The magnetization curve of the spin-½ Heisenberg chain of linked three-pointed stars

Each cell n ∈ ℤ has spins aₙ, bₙ, cₙ and dₙ of length ½ (ħ = 1), and

H = H₀ − h Sᶻ_total, with H₀ = Σₙ [aₙ·bₙ + bₙ·cₙ + bₙ·dₙ + 0.75 dₙ·aₙ₊₁].

Bound M, the ground state's Sᶻ per cell, for h ≥ 0.

Bounds on energies, M and h are rounded outwards (lower ones down, upper ones up). Widths come from the printed bounds.

Let e(h) be the ground-state energy per cell. At h = 1.8, the translates of

K = 0.25 a₁·b₁ + 0.75 a₂·b₂ + b₁·c₁ + b₁·d₁ + 0.75 d₁·a₂ − 0.25 aᶻ₁ − 1.55 aᶻ₂ − 1.25 bᶻ₁ − 0.55 bᶻ₂ − 1.8 cᶻ₁ − 1.8 dᶻ₁

add up to H. The lowest sectors of K begin at −2.608 for total Sᶻ = 0 (20 states), −2.951 for 1 (15), −2.967 for 2 (6) and −2.6625 for 3 (1). So e(1.8) ≥ −2.967.

Below, L ≤ e comes in the same way from clusters of up to ten spins, with the best added operator that cancels between translates. These are separate certificates, which are not printed, and L(1.8) = −2.94496 improves on the bound from K. A matrix-product state with ⟨H₀⟩ ≤ ε and magnetization m (both rounded safely) gives e ≤ U = ε − hm, rounded up. Reversing all spins shows that M ≥ 0 for h > 0. A ground state at h is a trial state at h′, so (h′ − h)M ≤ U(h) − L(h′), and the best h′ on each side gives the last column. A cluster certificate proves M = 2 for h > 2.184.

h | ε | m | U | L | proved M
0 | −1.5851 | 0 | −1.5851 | −1.589 | within ±0.025
0.2 | −1.5851 | 0 | −1.5851 | −1.59 | 0 to 0.32
0.4 | −1.4419 | 0.4767 | −1.6325 | −1.648 | 0.21 to 0.69
0.6 | −1.3015 | 0.7589 | −1.7568 | −1.77 | 0.54 to 0.95
0.8 | −1.14435 | 1 | −1.94435 | −1.94507 | 0.87 to 1.01
1 | −1.14435 | 1 | −2.14435 | −2.14491 | 0.9964 to 1.0008
1.2 | −1.14435 | 1 | −2.34435 | −2.34482 | 0.9982 to 1.0011
1.4 | −1.14435 | 1 | −2.54435 | −2.54478 | 0.9988 to 1.0016
1.6 | −1.14435 | 1 | −2.74435 | −2.74479 | 0.9991 to 1.0031
1.8 | −1.14435 | 1 | −2.94435 | −2.94496 | 0.999 to 1.058
2 | −0.6696 | 1.2401 | −3.1498 | −3.1558 | 1.02 to 1.57
2.2 | 0.9375 | 2 | −3.4625 | −3.4625 | 2

The trial energy −1.5851 exceeds L(0.2) by at most 0.0049, so M ≤ 0.0049/(0.2 − h) below 0.2. For 0 < h ≤ 0.15, this keeps M within 0 to 0.098. The trial state at h = 0 has, averaged over n, ⟨aₙ·bₙ⟩ = −0.291, ⟨bₙ·cₙ⟩ = −0.569, ⟨bₙ·dₙ⟩ = −0.291 and ⟨dₙ·aₙ₊₁⟩ = −0.577.

The trial energy −1.14435 − h exceeds L(0.8) by at most 0.00072 and L(1.8) by at most 0.00061, so 1 − 0.00072/(h − 0.8) ≤ M ≤ 1 + 0.00061/(1.8 − h) in between. For 1.05 ≤ h ≤ 1.55, this keeps M within 0.9971 to 1.0025, where 1 is 1/2 of saturation. The trial state at h = 0.8 has, averaged over n, ⟨aᶻₙ⟩ = 0.378, ⟨bᶻₙ⟩ = −0.185, ⟨cᶻₙ⟩ = 0.430, ⟨dᶻₙ⟩ = 0.378, ⟨aₙ·bₙ⟩ = −0.434, ⟨bₙ·cₙ⟩ = −0.347, ⟨bₙ·dₙ⟩ = −0.434 and ⟨dₙ·aₙ₊₁⟩ = 0.096.

At h = 1.4, the rows 0.8 and 1.8 give (−1.94507 + 2.54435)/0.6 ≤ M ≤ (−2.54435 + 2.94496)/0.4. That interval depends on the cluster (a run of sites in the order a₁, b₁, c₁, d₁, a₂, …) as follows. The row a₁…b₂ beats the −2.967 of K on the same cluster, because K has only simple weights and no other added operator.

best of up to three clusters of each length, by the sum of both L | L(0.8) | L(1.8) | M(1.4) | width, as a part of saturation | time
a₁…a₂ | −1.976 | −2.998 | 0.94 to 1.14 | 10% | 0.1 s
a₁…b₂ | −1.976 | −2.95 | 0.947 to 1.015 | 3.4% | 0.2 s
c₁…a₃ | −1.956 | −2.963 | 0.980 to 1.047 | 3.4% | 0.2 s
b₁…a₃ | −1.9491 | −2.9491 | 0.992 to 1.012 | 1.0% | 0.5 s
a₁…a₃ | −1.9456 | −2.9456 | 0.9979 to 1.0032 | 0.27% | 1 s
first table (up to 10 spins) | −1.94507 | −2.94496 | 0.9988 to 1.0016 | 0.14% | 9 s

The rounded table can't prove an exactly flat plateau, but it limits how wide one can be. A state of magnetization M has ⟨H₀⟩ ≥ L + hM for every row of the first table. To be a ground state it must lie at or below every trial energy, which is possible only between the fields listed here for chosen values of M.

M | ⟨H₀⟩ ≥ | lowest h | highest h
0 | −1.589 | 0 | (−1.4419 + 1.589)/0.4767 ≤ 0.31
1 | −1.14478 | (−1.14478 + 1.3015)/(1 − 0.7589) ≥ 0.65 | (−0.6696 + 1.14478)/(1.2401 − 1) ≤ 1.98